Raising a lower bound with T1 and T2 operators, a few at a time: one Si–Cl σ bond and one Si–H σ bond of chlorosilane with its Cl–Si bond stretched to 3.15 Å

Chlorosilane (ClH₃Si, SMILES Cl[SiH3]), with its Cl–Si bond stretched from 2.01 to 3.15 Å. Bond lengths in Å: Si–H5 1.46. We keep 4 electrons in 4 localized RHF/cc-pVDZ orbitals, and freeze the other 30. Filled in the mean field: 1 = σ(Cl–Si), 2 = σ(Si–H5). Empty: 3 = σ*(Cl–Si), 4 = σ*(Si–H5).

Let a_p and b_p remove an up and a down electron from orbital p, and E_pq = a_p†a_q + b_p†b_q. Then H = Σ h_pq E_pq + ½ Σ (pq|rs) (E_pq E_rs − δ_qr E_ps) is defined by these rounded integrals, with h_pq = h_qp and (pq|rs) = (qp|rs) = (rs|pq). Any others are set to zero. That can drop small repulsion integrals, apart from their mean field, which we add to h. With that and the rounding, this H is only a model of the active space. Energies are in millihartree.
h11 = −1226, h22 = −1609, h33 = −1067, h44 = −951, h12 = −14, h13 = 35, h14 = −33, h23 = 27, h24 = 37, h34 = 83
(11|11) = 436, (11|22) = 189, (11|33) = 290, (11|44) = 201, (22|22) = 593, (22|33) = 297, (22|44) = 496, (33|33) = 337, (33|44) = 298, (44|44) = 463
(12|12) = 4, (13|13) = 76, (14|14) = 8, (23|23) = 20, (24|24) = 114, (34|34) = 22
(11|12) = 8, (11|13) = 74, (11|14) = −15, (11|23) = −18, (11|24) = 22, (11|34) = −24, (22|12) = −12, (22|13) = −58, (22|14) = 30, (22|23) = 5, (22|24) = −78, (22|34) = 6, (33|12) = 6, (33|13) = −32, (33|14) = 5, (33|23) = −3, (33|24) = 38, (33|34) = −4, (44|12) = −7, (44|13) = −57, (44|14) = 26, (44|23) = −2, (44|24) = −67, (44|34) = 4
(12|13) = −3, (12|14) = 2, (12|23) = −7, (12|24) = 12, (12|34) = −7, (13|14) = −14, (13|24) = −12, (13|34) = −4, (14|23) = −5, (14|24) = −5, (14|34) = −6, (23|24) = −2, (23|34) = 18, (24|34) = −8

E₀ is the lowest energy of this finite-basis H for 4 electrons with total spin 0. ⟨H⟩ is linear in the moments γ_pq = ⟨E_pq⟩ and Γ(pq|rs) = ⟨E_pq E_rs⟩ − δ_qr γ_ps, the spin-free one- and two-electron reduced density matrices (RDMs). As H is real, we can take the state to be real, with γ_pq = γ_qp and Γ(pq|rs) = Γ(rs|pq) = Γ(qp|sr). Minimizing ⟨H⟩ over all values of the moments that meet a chosen set of necessary conditions is a semidefinite program, and gives a lower bound (the variational 2-RDM method, or bootstrap).

Our operators are the excitations E_pq, the triplet excitations M_pq = √6 b_p†a_q, the singlet pairs S_pq = b_q a_p + b_p a_q, the triplet pairs T_pq = √6 a_q a_p, the hole pairs S† and T†, and c_p = √2 a_p and c†. The square roots only clear fractions. Averaging a state over all directions of its spin leaves γ and Γ unchanged, so we always do so, for trial states too. Then γ and Γ determine the averages of our operators' products, through ⟨a_p†a_q⟩ = γ_pq/2, ⟨a_p†b_r†b_s a_q⟩ = [2Γ(pq|rs) + Γ(ps|rq)]/6 and ⟨a_p†a_r†a_s a_q⟩ = [Γ(pq|rs) − Γ(ps|rq)]/6, and the same with a and b exchanged.

The N-representability conditions that we impose are:
- Sum rules, two for the number of electrons and one for the total spin: Σ γ_pp = 4, Σ_r Γ(pq|rr) = 3γ_pq and Σ_r Γ(pr|rq) = 0.
- The square O†O has ⟨O†O⟩ ≥ 0 for every real combination O of the operators in a chosen basis, so that their moment matrix ⟨A†B⟩ is positive semidefinite. It has a block for each type of operator, and the constant 1 counts as type E. Complete blocks give the P (S, T), Q (S†, T†) and G (E, M) conditions.

For a cubic operator O, the three-body terms cancel in the anticommutator {O†, O} = O†O + OO†, which we take as its square. So ⟨{O†, O}⟩ ≥ 0 is one more condition on the same moments (Erdahl). Cubic operators in the basis get blocks of their own, with entries ⟨{A†, B}⟩. The blocks Ec and Ma hold the products E_pq c_r (spin 1/2) and M_pq a_r (spin 3/2), and if complete they give the T2 condition. Sc and Ta hold S_pq c_r (spin 1/2) and T_pq a_r (spin 3/2), and give T1. Not all are independent, as S_pq c_r + S_qr c_p + S_rp c_q = 0. As in the T2′ condition, block Ec can also take linear operators L′ and L″, through ⟨(O + L′)†(O + L′) + (O + L″)(O + L″)†⟩ ≥ 0.

This H is small enough to diagonalize, so we do that first. To make a trial state, we take the main kets of the exact lowest state, and optimize and round their amplitudes. This trial state, which we don't normalize, gives an upper bound. In its kets, pq creates the singlet pair a_p†b_q† + a_q†b_p†, and pp creates a_p†b_p†.
ψ = 1000|11 22⟩ − 147|22 33⟩ − 92|11 44⟩ − 56|13 22⟩ + 29|22 34⟩ − 16|11 33⟩ + 14|33 44⟩ + 11|14 22⟩ − 10|12 34⟩ − 8|22 44⟩ + 6|11 34⟩ − 5|12 44⟩ + 5|13 44⟩ + 3|13 24⟩ + 3|24 33⟩ − 2|23 44⟩ + |14 33⟩
Its energy is U ≈ −3916.423, and its correlation energy, counted from its first ket, is 23. The orbitals hold 1.95, 1.98, 0.05 and 0.02 electrons. By the gap we mean U minus the lower bound, and by a gain or loss a rise or fall of the lower bound. We also use E₀ to judge our progress and decide when to stop.

We start with every linear and quadratic operator in the basis. The bound is then −3917.042.

At each step we look for single operators or small groups that would rule out the current minimizer, and shortlist them, mainly by cheap estimates that use ψ. We try each candidate by solving again, and keep the one that raises the bound most per operator. Those that we show or work through are picked afterwards: the winner, and a sample that favours large gains and violations. Choices are made before rounding, and ties or very near ties are broken arbitrarily. Gains, losses and computed bounds follow from the rounded gaps, so a very small gain or loss shows as zero. Moments, matrix entries, weights and other diagnostics are each rounded from unrounded values, so they can disagree in the last digits, or show as zero when small. Numbers are computed in floating point unless they are called proved. Proved bounds are rounded outwards, and the windows between them come from the printed numbers, as do percentages. By the minimizer we mean the optimal moments, taken near their analytic centre if they aren't unique.

The dual solution is a certificate: it writes ⟨H⟩ as the bound plus nonnegative terms, such as weighted squares. A term's slack is its value in ψ, so the slacks add up to the gap and show where the bound, or ψ, falls short. In a tight certificate, an operator's square can therefore have a large weight only if the operator nearly annihilates ψ. A certificate's split into squares isn't unique, so squares that we quote in different places can come from different splits.

Step 1. The gap is 0.619. We try 22 candidates, and show 10.
Terms with most slack, taking at most one from each block: the square of E33 + 0.97 E11 − 0.3 E43 − 1.93 + … with weight 123 has 0.26; the square of M33 + 0.64 M11 + 0.45 M44 − 0.41 M24 + … with weight 75 has 0.09; the square of S22† − 0.19 S13† − 0.1 S12† − 0.09 S11† + … with weight 105 has 0.05.
(a) The minimizer has Γ(12|43) = 0.018 (0.010 in ψ; coefficient −14 in ⟨H⟩, counting every term with this moment) and γ33 = 0.0529 (0.0508 in ψ). For A = S12c3, B = S23c1 and C = S11c4,
⟨{A†, A}⟩ = 4 − 2γ11 − 2γ22 − 2γ33 + 2Γ(11|22) + Γ(11|33) + 2Γ(12|21) + Γ(22|33) = 0.008
⟨{A†, B}⟩ = −2 + γ11 + γ22 + γ33 − Γ(11|22) − Γ(12|21) + Γ(13|31) − Γ(22|33) − Γ(23|32) = 0.0063, ⟨{B†, B}⟩ = 4 − 2γ11 − 2γ22 − 2γ33 + Γ(11|22) + Γ(11|33) + 2Γ(22|33) + 2Γ(23|32) = 0.007
⟨{A†, C}⟩ = 2Γ(12|43) = 0.035, ⟨{B†, C}⟩ = −2Γ(12|43) − 2Γ(13|42) = −0.017, ⟨{C†, C}⟩ = 8 − 8γ11 − 4γ44 + 4Γ(11|11) + 4Γ(11|44) = 0.23
So O = A − 0.8B − 0.2C has ⟨{O†, O}⟩ = −0.0078, against 0.0035 in ψ.
Adding S11c4, S12c3 and S23c1 gains 0.127, though none of them helps alone.
(b) The minimizer has Γ(23|34) = −0.0017 (−0.0004 in ψ; coefficient 36 in ⟨H⟩) and Γ(24|42) = −0.0017 (−0.0021 in ψ; coefficient 114 in ⟨H⟩). For A = M22a4 and B = M32a3,
⟨{A†, A}⟩ = 3γ22 − 3Γ(22|22) − Γ(22|44) − 2Γ(24|42) = 0.0005
⟨{A†, B}⟩ = −2Γ(23|34) − Γ(24|33) = 0.0077, ⟨{B†, B}⟩ = 3γ33 − Γ(22|33) − 2Γ(23|32) − 3Γ(33|33) = 0.025
So O = A − 0.3B has ⟨{O†, O}⟩ = −0.0019, against 0.0013 in ψ.
Adding M22a4 and M32a3 gains 0.060, though neither helps alone.
(c) The minimizer has Γ(12|43) = 0.018 (0.010 in ψ; coefficient −14 in ⟨H⟩). For A = M22a4, B = M21a3 and C = M12a3,
⟨{A†, A}⟩ = 3γ22 − 3Γ(22|22) − Γ(22|44) − 2Γ(24|42) = 0.0005
⟨{A†, B}⟩ = Γ(12|34) − Γ(14|32) = 0.0004, ⟨{B†, B}⟩ = 3γ22 − 2Γ(11|22) + Γ(11|33) − Γ(12|21) − Γ(13|31) − 2Γ(22|33) − Γ(23|32) = 0.007
⟨{A†, C}⟩ = −2Γ(12|43) − Γ(13|42) = −0.026, ⟨{B†, C}⟩ = −3Γ(12|12) = −0.024, ⟨{C†, C}⟩ = 3γ11 − 2Γ(11|22) − 2Γ(11|33) − Γ(12|21) − Γ(13|31) + Γ(22|33) − Γ(23|32) = 0.17
So O = A + 0.4B + 0.2C has ⟨{O†, O}⟩ = −0.0055, against 0.0023 in ψ.
Adding M12a3, M21a3 and M22a4 gains 0.224, though none of them helps alone.
Gains from other candidates: M11a4, M12a3 and M22a4 → 0.127; M12a3 and M22a4 → 0.126; M12a4, M21a4 and M22a3 → 0.126; M22a4 and M31a2 → 0.056; S11c3, S12c4 and S22c3 → 0.178; S12c4 and S22c3 → 0.108; S12c4, S22c3 and S34c2 → 0.204.
We keep M12a3, M21a3 and M22a4. The new certificate has M12a3 in the square of M22a4 + 0.41 M21a3 + 0.16 M12a3, with weight 66, and its cross terms with M12a3 supply −22 of the coefficient −24 of Γ(13|42) in ⟨H⟩.

Step 2. The gap is 0.395. We try 24 candidates, and show 9.
Slack in each block or other part of the certificate, leaving out any that rounds to zero: E 0.138, M 0.040, S 0.028, S† 0.048, T 0.022, T† 0.021, Ma 0.098.
(a) The minimizer has Γ(12|43) = 0.014 (0.010 in ψ; coefficient −14 in ⟨H⟩) and Γ(12|22) = −0.0028 (−0.0012 in ψ; coefficient −24 in ⟨H⟩). For A = M21a3, B = M22a4, C = M12a3 and D = M21a4,
⟨{A†, A}⟩ = 3γ22 − 2Γ(11|22) + Γ(11|33) − Γ(12|21) − Γ(13|31) − 2Γ(22|33) − Γ(23|32) = 0.0062
⟨{A†, B}⟩ = Γ(12|34) − Γ(14|32) = 0.0012, ⟨{B†, B}⟩ = 3γ22 − 3Γ(22|22) − Γ(22|44) − 2Γ(24|42) = 0.0026
⟨{A†, C}⟩ = −3Γ(12|12) = −0.0228, ⟨{B†, C}⟩ = −2Γ(12|43) − Γ(13|42) = −0.019, ⟨{C†, C}⟩ = 3γ11 − 2Γ(11|22) − 2Γ(11|33) − Γ(12|21) − Γ(13|31) + Γ(22|33) − Γ(23|32) = 0.171
⟨{A†, D}⟩ = Γ(11|34) − Γ(13|41) − 2Γ(22|34) − Γ(23|42) = 0.0271, ⟨{B†, D}⟩ = −3Γ(12|22) + Γ(12|44) − Γ(14|42) = 0.008, ⟨{C†, D}⟩ = 0, ⟨{D†, D}⟩ = 3γ22 − 2Γ(11|22) + Γ(11|44) − Γ(12|21) − Γ(14|41) − 2Γ(22|44) − Γ(24|42) = 0.190
So O = A + 0.8B + 0.2C − 0.2D has ⟨{O†, O}⟩ = −0.0044, against 0.0018 in ψ.
Adding M21a4 gains 0.162.
(b) The minimizer has Γ(11|14) = 0.0240 (0.0211 in ψ; coefficient −30 in ⟨H⟩) and γ33 = 0.0522 (0.0508 in ψ). For A = S11c3, B = S13c4 and C = S22c4,
⟨{A†, A}⟩ = 8 − 8γ11 − 4γ33 + 4Γ(11|11) + 4Γ(11|33) = 0.0071
⟨{A†, B}⟩ = 2γ14 − 2Γ(11|14) + 2Γ(13|34) = −0.0151, ⟨{B†, B}⟩ = 4 − 2γ11 − 2γ33 − 2γ44 + 2Γ(11|33) + Γ(11|44) + 2Γ(13|31) + Γ(33|44) = 0.028
⟨{A†, C}⟩ = 0, ⟨{B†, C}⟩ = 4Γ(12|32) = −0.0107, ⟨{C†, C}⟩ = 8 − 8γ22 − 4γ44 + 4Γ(22|22) + 4Γ(22|44) = 0.008
So O = A + 0.7B + 0.6C has ⟨{O†, O}⟩ = −0.0064, against 0.0022 in ψ.
Adding S11c3, S13c4 and S22c4 gains 0.038, though none of them helps alone.
Gains from other candidates: M13a4 and M41a4 → 0.012; M13a4, M41a4 and M42a3 → 0.099; M22a3 → 0.054; M41a2 → 0.043; M42a3 → 0.011; M42a4 → 0.020; S22c3 and S24c1 → 0.004.
We keep M21a4, which takes two electrons from σ(Cl–Si) and σ*(Si–H5) and puts one into σ(Si–H5).

Step 3. The gap is 0.233. We try 25 candidates, and show 9.
Terms with most slack: the square of E24 + 0.63 E11 + 0.63 E33 − 1.21 + … with weight 130 has 0.07; the square of S11† − 0.99 S22† + 0.63 S13† + 0.26 S12† + … with weight 40 has 0.031; the square of M22a4 + 0.71 M21a3 + 0.17 M12a3 − 0.1 M21a4 with weight 73 has 0.028.
(a) The minimizer has Γ(14|22) = 0.032 (0.036 in ψ; coefficient 60 in ⟨H⟩). For A = M12a4, B = M11a2, C = M21a3 and D = M11a4,
⟨{A†, A}⟩ = 3γ11 − 2Γ(11|22) − 2Γ(11|44) − Γ(12|21) − Γ(14|41) + Γ(22|44) − Γ(24|42) = 0.0056
⟨{A†, B}⟩ = 3Γ(11|14) + Γ(12|24) − Γ(14|22) = 0.0119, ⟨{B†, B}⟩ = 3γ11 − 3Γ(11|11) − Γ(11|22) − 2Γ(12|21) = 0.0194
⟨{A†, C}⟩ = 0, ⟨{B†, C}⟩ = −3Γ(12|32) = 0.0070, ⟨{C†, C}⟩ = 3γ22 − 2Γ(11|22) + Γ(11|33) − Γ(12|21) − Γ(13|31) − 2Γ(22|33) − Γ(23|32) = 0.007
⟨{A†, D}⟩ = −3Γ(11|12) + Γ(12|44) − Γ(14|42) = −0.004, ⟨{B†, D}⟩ = −Γ(11|24) − 2Γ(12|41) = −0.004, ⟨{C†, D}⟩ = −2Γ(12|34) − Γ(14|32) = −0.001, ⟨{D†, D}⟩ = 3γ11 − 3Γ(11|11) − Γ(11|44) − 2Γ(14|41) = 0.02
So O = A − 0.7B + 0.5C + 0.1D has ⟨{O†, O}⟩ = −0.0048, against 0.00077 in ψ.
Adding M11a2, M11a4 and M12a4 gains 0.031, and separately they gain 0.001, 0.004 and 0.001.
(b) The minimizer has Γ(14|22) = 0.032 (0.036 in ψ; coefficient 60 in ⟨H⟩). For A = M12a4, B = M11a2 and C = M21a3,
⟨{A†, A}⟩ = 3γ11 − 2Γ(11|22) − 2Γ(11|44) − Γ(12|21) − Γ(14|41) + Γ(22|44) − Γ(24|42) = 0.0056
⟨{A†, B}⟩ = 3Γ(11|14) + Γ(12|24) − Γ(14|22) = 0.0119, ⟨{B†, B}⟩ = 3γ11 − 3Γ(11|11) − Γ(11|22) − 2Γ(12|21) = 0.019
⟨{A†, C}⟩ = 0, ⟨{B†, C}⟩ = −3Γ(12|32) = 0.0070, ⟨{C†, C}⟩ = 3γ22 − 2Γ(11|22) + Γ(11|33) − Γ(12|21) − Γ(13|31) − 2Γ(22|33) − Γ(23|32) = 0.007
So O = A − 0.7B + 0.5C has ⟨{O†, O}⟩ = −0.0049, against 0.00059 in ψ.
Adding M11a2 and M12a4 gains 0.021, and separately they gain 0.001 and 0.001.
Gains from other candidates: M12a4 → 0.001; M21a2 → 0.004; M31a3 → 0.005; M32a3 → 0.008; M42a3 → 0.004; M42a4 → 0.008; S11c3 and S14c3 → 0.000.
We keep M11a2 and M12a4.

In tables, O combines the new operators, and perhaps some already in the basis, so that its square has a negative average at the minimizer.

Step 4. The gap is 0.212. We try 25 candidates, and show 8.
add | O | ⟨{O†, O}⟩ | in ψ | gain
M11a4 | M11a2 − M12a4 − 0.5 M21a3 − 0.2 M11a4 + 0.14 M12a3 | −0.00061 | 0.00087 | 0.010
M13a4, M41a4, M42a3 | M41a4 − 0.1 M42a3 + 0.03 M13a4 | −0.0015 | 0.00060 | 0.041
M21a2 | M21a2 − 0.5 M21a3 + 0.3 M11a2 | −0.0014 | 0.0014 | 0.014
M31a2 | M12a4 + 0.6 M21a3 − 0.04 M31a2 | −0.0023 | 0.0011 | 0.022
M32a4 | M12a4 − 0.9 M22a4 − 0.7 M11a2 + 0.6 M32a4 − 0.2 M12a3 + 0.07 M21a4 | −0.00040 | 0.0017 | 0.000
M41a2 | M21a3 − 0.7 M12a4 − 0.3 M21a4 + 0.03 M41a2 | −0.0016 | 0.00040 | 0.023
M43a4 | M22a4 + 0.7 M21a3 + 0.4 M43a4 + 0.16 M12a3 − 0.1 M21a4 | −0.00021 | 0.00053 | 0.002
S22c1, S33c1 | S33c1 + 0.02 S22c1 | −0.00027 | 0.0017 | 0.000
We keep M41a2, which takes two electrons from σ(Cl–Si) and σ(Si–H5) and puts one into σ*(Si–H5).

Step 5. The gap is 0.189. We try 24 candidates, and show 8.
add | O | ⟨{O†, O}⟩ | in ψ | gain
M31a2 | M12a4 + 0.6 M21a3 + 0.5 M11a2 − 0.07 M31a2 | −0.0011 | 0.0021 | 0.031
M21a2 | M21a2 − 0.5 M21a3 + 0.3 M11a2 | −0.0017 | 0.0014 | 0.031
M22a3, M23a4, M32a4 | M32a4 − 0.6 M22a4 + 0.4 M12a4 − 0.1 M22a3 − 0.02 M23a4 | −0.0034 | 0.0017 | 0.074
M23a4 | M22a4 + 0.5 M21a3 + 0.14 M12a3 − 0.1 M21a4 + 0.01 M23a4 | −0.00052 | 0.00073 | 0.019
M23a4, M32a4 | M32a4 − 0.6 M22a4 + 0.4 M12a4 − 0.02 M23a4 | −0.0034 | 0.0015 | 0.061
M31a3 | M21a3 − 0.4 M11a2 + 0.4 M31a3 − 0.2 M21a4 + 0.02 M41a2 | −0.0010 | 0.0010 | 0.025
M42a4 | M11a2 + M22a4 − 0.9 M12a4 + 0.3 M12a3 + 0.3 M42a4 − 0.1 M21a4 | −0.00060 | 0.0012 | 0.011
S22c1, S33c1 | S33c1 + 0.02 S22c1 | −0.00075 | 0.0017 | 0.002
We keep M31a2, which takes two electrons from σ(Cl–Si) and σ(Si–H5) and puts one into σ*(Cl–Si).

Step 6. The gap is 0.158. We try 22 candidates, and show 9.
Terms with most slack: the square of E24 + 0.56 E11 + 0.53 E33 − 1.05 + … with weight 111 has 0.047; the square of S22† − 0.59 S24† − 0.51 S11† − 0.35 S12† + … with weight 29 has 0.017; the square of M22a4 + 0.59 M21a3 + 0.16 M12a3 + 0.1 M12a4 + … with weight 72 has 0.014.
(a) The minimizer has γ23 = 0.016 (0.000 in ψ; coefficient 54 in ⟨H⟩). For A = M22a4, B = M32a4 and C = M12a3,
⟨{A†, A}⟩ = 3γ22 − 3Γ(22|22) − Γ(22|44) − 2Γ(24|42) = 0.00178
⟨{A†, B}⟩ = 3γ23 − 3Γ(22|23) − 2Γ(23|44) − Γ(24|43) = 0.00099, ⟨{B†, B}⟩ = 3γ33 − 2Γ(22|33) + Γ(22|44) − Γ(23|32) − Γ(24|42) − 2Γ(33|44) − Γ(34|43) = 0.0023
⟨{A†, C}⟩ = −2Γ(12|43) − Γ(13|42) = −0.0142, ⟨{B†, C}⟩ = −3Γ(13|43) = 0.0066, ⟨{C†, C}⟩ = 3γ11 − 2Γ(11|22) − 2Γ(11|33) − Γ(12|21) − Γ(13|31) + Γ(22|33) − Γ(23|32) = 0.169
So O = A − 0.6B + 0.1C has ⟨{O†, O}⟩ = −0.00052, against 0.0012 in ψ.
Adding M32a4 gains 0.012.
(b) The minimizer has Γ(23|32) = −0.0481 (−0.0497 in ψ; coefficient 20 in ⟨H⟩). For A = M22a3, B = M12a4, C = M21a4 and D = M12a3,
⟨{A†, A}⟩ = 3γ22 − 3Γ(22|22) − Γ(22|33) − 2Γ(23|32) = 0.00183
⟨{A†, B}⟩ = −2Γ(12|34) − Γ(14|32) = −0.00083, ⟨{B†, B}⟩ = 3γ11 − 2Γ(11|22) − 2Γ(11|44) − Γ(12|21) − Γ(14|41) + Γ(22|44) − Γ(24|42) = 0.0073
⟨{A†, C}⟩ = Γ(12|43) − Γ(13|42) = 0.0190, ⟨{B†, C}⟩ = −3Γ(12|12) = −0.0190, ⟨{C†, C}⟩ = 3γ22 − 2Γ(11|22) + Γ(11|44) − Γ(12|21) − Γ(14|41) − 2Γ(22|44) − Γ(24|42) = 0.188
⟨{A†, D}⟩ = 3γ12 − 3Γ(12|22) − 2Γ(12|33) − Γ(13|32) = 0.0045, ⟨{B†, D}⟩ = −2Γ(11|34) − Γ(13|41) + Γ(22|34) − Γ(23|42) = −0.0224, ⟨{C†, D}⟩ = 0, ⟨{D†, D}⟩ = 3γ11 − 2Γ(11|22) − 2Γ(11|33) − Γ(12|21) − Γ(13|31) + Γ(22|33) − Γ(23|32) = 0.169
So O = A − 0.5B − 0.15C − 0.1D has ⟨{O†, O}⟩ = −0.0013, against 0.00055 in ψ.
Adding M22a3 gains 0.013.
Gains from other candidates: M13a4 → 0.008; M21a2 → 0.036; M22a3, M23a4 and M32a4 → 0.061; M23a4 → 0.012; M31a3 → 0.032; M32a3 → 0.012; M41a3 → 0.020.
We keep M21a2, which takes two electrons from σ(Cl–Si) and σ(Si–H5) and puts one into σ(Si–H5). The new certificate has M21a2 in the square of M21a3 − 0.23 M22a4 − 0.2 M21a4 − 0.15 M21a2 − 0.03 M31a2 + …, with weight 74, and its cross terms with M21a2 supply −23 of the coefficient −36 of Γ(11|23) in ⟨H⟩.

Step 7. The gap is 0.122. We try 23 candidates, and show 10.
add | O | ⟨{O†, O}⟩ | in ψ | gain
M11a4, M13a4 | M11a4 − 0.5 M22a4 − 0.17 M12a3 − 0.06 M13a4 + 0.01 M41a2 | −0.0016 | 0.00060 | 0.026
M11a4, M31a3 | M22a4 + 0.8 M21a3 + 0.7 M31a3 − 0.4 M11a4 + 0.2 M12a3 − 0.13 M21a4 | −0.0015 | 0.00093 | 0.022
M22a3 | M22a3 − 0.1 M12a3 − 0.1 M21a4 − 0.02 M31a2 | −0.00064 | 0.00041 | 0.006
M23a4 | M22a4 + 0.5 M21a3 + 0.13 M12a3 − 0.08 M21a4 + 0.01 M23a4 | −0.00023 | 0.00078 | 0.010
M31a3 | M12a4 − 0.8 M11a2 + 0.6 M21a3 + 0.6 M22a4 + 0.3 M31a3 | −0.00047 | 0.0010 | 0.008
M31a4 | M12a4 − 0.8 M11a2 + 0.6 M21a3 + 0.5 M22a4 + 0.1 M31a4 | −0.00068 | 0.0013 | 0.009
M33a4 | M12a4 − 0.2 M33a4 + 0.1 M21a4 − 0.08 M12a3 − 0.04 M31a2 | −0.00034 | 0.0010 | 0.010
M41a3 | M12a4 − 0.9 M11a2 − 0.8 M21a2 + 0.8 M21a3 − 0.8 M41a3 | −0.0010 | 0.0011 | 0.021
M43a4 | M12a4 + 0.6 M21a3 + 0.6 M22a4 + 0.5 M43a4 − 0.4 M11a2 − 0.024 M31a2 | −0.00038 | 0.00064 | 0.002
S12c4, S22c3, S23c4 | S12c4 − 0.4 S23c4 − 0.1 S22c3 | −0.00089 | 0.00069 | 0.004
We keep M41a3, which takes two electrons from σ(Cl–Si) and σ*(Cl–Si) and puts one into σ*(Si–H5). Since M41a3 takes an electron from the nearly empty σ*(Cl–Si), and its adjoint takes an electron from the nearly empty σ*(Si–H5), both nearly annihilate ψ, and its square averages to only 0.0020 there. The new certificate has M41a3 in the square of M21a3 + 0.49 M12a4 − 0.27 M41a3 − 0.09 M11a2 + …, with weight 83, and its cross terms with M41a3 supply −7.8 of the coefficient −10 of Γ(14|32) in ⟨H⟩.

Step 8. The gap is 0.101. We try 23 candidates, and show 9.
Terms with most slack: the square of E13 + 0.42 E11 + 0.31 E33 − 0.72 + … with weight 92 has 0.025; the square of M22a4 − 0.35 M21a3 + 0.17 M12a3 − 0.16 M12a4 + … with weight 56 has 0.014; the square of M24 − 0.32 M33 + 0.26 M23 + 0.2 M13 + … with weight 47 has 0.009.
(a) The minimizer has Γ(11|44) = 0.029 (0.034 in ψ). For A = S12c4 and B = S22c3,
⟨{A†, A}⟩ = 4 − 2γ11 − 2γ22 − 2γ44 + 2Γ(11|22) + Γ(11|44) + 2Γ(12|21) + Γ(22|44) = 0.00157
⟨{A†, B}⟩ = 2Γ(12|43) = 0.0210, ⟨{B†, B}⟩ = 8 − 8γ22 − 4γ33 + 4Γ(22|22) + 4Γ(22|33) = 0.248
So O = A − 0.08B has ⟨{O†, O}⟩ = −0.00020, against 0.0010 in ψ.
Adding S12c4 and S22c3 gains 0.000.
(b) The minimizer has Γ(14|41) = −0.0143 (−0.0167 in ψ; coefficient 8 in ⟨H⟩). For A = M11a4, B = M12a3, C = M13a4 and D = M41a2,
⟨{A†, A}⟩ = 3γ11 − 3Γ(11|11) − Γ(11|44) − 2Γ(14|41) = 0.02016
⟨{A†, B}⟩ = Γ(12|43) − Γ(13|42) = 0.0181, ⟨{B†, B}⟩ = 3γ11 − 2Γ(11|22) − 2Γ(11|33) − Γ(12|21) − Γ(13|31) + Γ(22|33) − Γ(23|32) = 0.167
⟨{A†, C}⟩ = −3Γ(11|13) + Γ(13|44) − Γ(14|43) = 0.3294, ⟨{B†, C}⟩ = 2Γ(11|24) + Γ(12|41) + Γ(23|34) − Γ(24|33) = −0.005, ⟨{C†, C}⟩ = 3γ11 − 2Γ(11|33) − 2Γ(11|44) − Γ(13|31) − Γ(14|41) + Γ(33|44) − Γ(34|43) = 5.78
⟨{A†, D}⟩ = −3Γ(14|24) = −0.028, ⟨{B†, D}⟩ = 3Γ(13|14) = 0.17, ⟨{C†, D}⟩ = 0, ⟨{D†, D}⟩ = 3γ44 + Γ(11|22) − 2Γ(11|44) − Γ(12|21) − Γ(14|41) − 2Γ(22|44) − Γ(24|42) = 5.80
So O = A − 0.1B − 0.06C + 0.01D has ⟨{O†, O}⟩ = −0.00089, against 0.00034 in ψ.
Adding M11a4 and M13a4 gains 0.028, and separately they gain 0.006 and 0.003.
(c) The minimizer has γ14 = 0.0160 (0.0178 in ψ; coefficient −66 in ⟨H⟩) and Γ(33|44) = 0.008 (0.003 in ψ). For A = M11a3 and B = M41a3,
⟨{A†, A}⟩ = 3γ11 − 3Γ(11|11) − Γ(11|33) − 2Γ(13|31) = 0.00168
⟨{A†, B}⟩ = 3γ14 − 3Γ(11|14) − Γ(13|34) − 2Γ(14|33) = −0.00203, ⟨{B†, B}⟩ = 3γ44 + Γ(11|33) − 2Γ(11|44) − Γ(13|31) − Γ(14|41) − 2Γ(33|44) − Γ(34|43) = 0.00212
So O = A + 0.9B has ⟨{O†, O}⟩ = −0.00026, against 0.0027 in ψ.
Adding M11a3 gains 0.010.
Gains from other candidates: M22a3 → 0.007; M23a4 → 0.007; M31a4 → 0.008; M32a4 → 0.003; M42a3 → 0.008; M42a4 → 0.005.
We keep M11a4 and M13a4. To see why M11a4 and M13a4 go together, note that (M11a4)†|13 22⟩ = −(M13a4)†|11 22⟩. These kets have amplitudes −56 and 1000 in ψ, so they cancel in the adjoint of M11a4 − 0.056 M13a4. Its square averages to 0.0022 in ψ, against 0.020 for M11a4 alone. The new certificate has M13a4 in the square of M11a4 − 0.75 M22a4 + 0.45 M21a2 − 0.05 M13a4 + …, with weight 25, and its cross terms with M13a4 supply −4.0 of the coefficient −14 of Γ(12|23) in ⟨H⟩.

Step 9. The gap is 0.073. We try 22 candidates, and show 8.
Terms with most slack: the square of M24 + 0.95 M13 − 0.72 M33 − 0.33 M11 + … with weight 17 has 0.016; the square of E24 − 0.84 E13 − 0.37 E11 + 0.65 + … with weight 48 has 0.012; the square of M11a4 + 0.85 M21a3 − 0.75 M22a4 + 0.42 M12a4 + … with weight 19 has 0.009.
(a) The minimizer has Γ(12|23) = 0.0922 (0.0913 in ψ; coefficient −14 in ⟨H⟩) and Γ(33|44) = 0.0061 (0.0031 in ψ). For A = M21a2, B = M11a3, C = M41a3 and D = M13a4,
⟨{A†, A}⟩ = 3γ22 − Γ(11|22) − 2Γ(12|21) − 3Γ(22|22) = 0.00025
⟨{A†, B}⟩ = −2Γ(12|23) − Γ(13|22) = −0.00057, ⟨{B†, B}⟩ = 3γ11 − 3Γ(11|11) − Γ(11|33) − 2Γ(13|31) = 0.00186
⟨{A†, C}⟩ = −Γ(22|34) − 2Γ(23|42) = −0.00009, ⟨{B†, C}⟩ = 3γ14 − 3Γ(11|14) − Γ(13|34) − 2Γ(14|33) = −0.00142, ⟨{C†, C}⟩ = 3γ44 + Γ(11|33) − 2Γ(11|44) − Γ(13|31) − Γ(14|41) − 2Γ(33|44) − Γ(34|43) = 0.0022
⟨{A†, D}⟩ = 0, ⟨{B†, D}⟩ = 3Γ(11|14) + Γ(13|34) − Γ(14|33) = 0.064, ⟨{C†, D}⟩ = 3Γ(14|14) = −0.041, ⟨{D†, D}⟩ = 3γ11 − 2Γ(11|33) − 2Γ(11|44) − Γ(13|31) − Γ(14|41) + Γ(33|44) − Γ(34|43) = 5.78
So O = A + 0.7B + 0.4C − 0.005D has ⟨{O†, O}⟩ = −0.00029, against 0.00085 in ψ.
Adding M11a3 gains 0.017.
(b) The minimizer has Γ(11|44) = 0.0310 (0.0337 in ψ) and Γ(22|33) = 0.0971 (0.0990 in ψ). For A = S14c2 and B = S23c4,
⟨{A†, A}⟩ = 4 − 2γ11 − 2γ22 − 2γ44 + Γ(11|22) + 2Γ(11|44) + 2Γ(14|41) + Γ(22|44) = 0.00095
⟨{A†, B}⟩ = γ13 − Γ(12|23) − Γ(13|22) − Γ(13|44) − Γ(14|43) = −0.00170, ⟨{B†, B}⟩ = 4 − 2γ22 − 2γ33 − 2γ44 + 2Γ(22|33) + Γ(22|44) + 2Γ(23|32) + Γ(33|44) = 0.0019
So O = A + 0.8B has ⟨{O†, O}⟩ = −0.00055, against 0.00036 in ψ.
Adding S14c2 and S23c4 gains 0.006, though neither helps alone.
Gains from other candidates: M22a3 → 0.004; M32a3 → 0.007; M41a4 → 0.010; M42a4 → 0.007; M43a4 → 0.016; S14c2, S23c4 and S44c2 → 0.013.
We keep M11a3, which takes two electrons from σ(Cl–Si) and σ*(Cl–Si) and puts one into σ(Cl–Si).

With 13 operators added, the bound is −3916.479 and the gap is 0.056. We stop here, because little is left to gain in this way.

Gains from completing one block: Ec → 0.045; Ma → 0.039; Sc → 0.039; Ta → 0.000.
Completing every cubic block would leave a gap of 0.011.

The sum-of-squares certificate for the conditions that we chose, rounded to rational numbers and verified in exact arithmetic, proves E₀ ≥ −3916.479. These are some of its main squares:
weight | operator | slack
263 | E24 + 0.11 E23 + 0.09 E42 − 0.09 E13 + … | 0.011
85 | S11† + 0.35 S13† + 0.13 S33† + 0.13 S12† + … | 0.001
128 | M21a3 − 0.18 M21a4 + 0.15 M12a4 − 0.14 M41a3 + … | 0.004
55 | M11a4 + 0.39 M21a2 − 0.25 M11a2 − 0.19 M12a3 + … | 0.006
31 | M12a4 − 0.49 M11a3 − 0.26 M21a2 − 0.17 M41a3 + … | 0.003
14 | M11a2 + 0.5 M21a2 + 0.29 M41a3 + 0.09 M11a3 + … | 0.002
Note that E24|11 44⟩ = E42|11 22⟩. These kets have amplitudes −92 and 1000 in ψ, so they cancel in E24 + 0.092 E42. Its square averages to 0.00067 in ψ, against 0.017 for E24 alone.
Note that S11†|22 33⟩ = S33†|11 22⟩. These kets have amplitudes −147 and 1000 in ψ, so they cancel in S11† + 0.15 S33†. Its square averages to 0.0069 in ψ, against 0.091 for S11† alone.
Since M12a4 takes an electron from the nearly empty σ*(Si–H5), and its adjoint puts an electron into the nearly full σ(Si–H5), both nearly annihilate ψ, and its square averages to only 0.0069 there.

With the trial state, we have proved −3916.479 ≤ E₀ ≤ −3916.422, a window of 0.057, or 0.25% of ψ's correlation energy. Our earlier diagonalization gave E₀ ≈ −3916.434, so the lower bound is off by 0.045 and the upper by 0.012.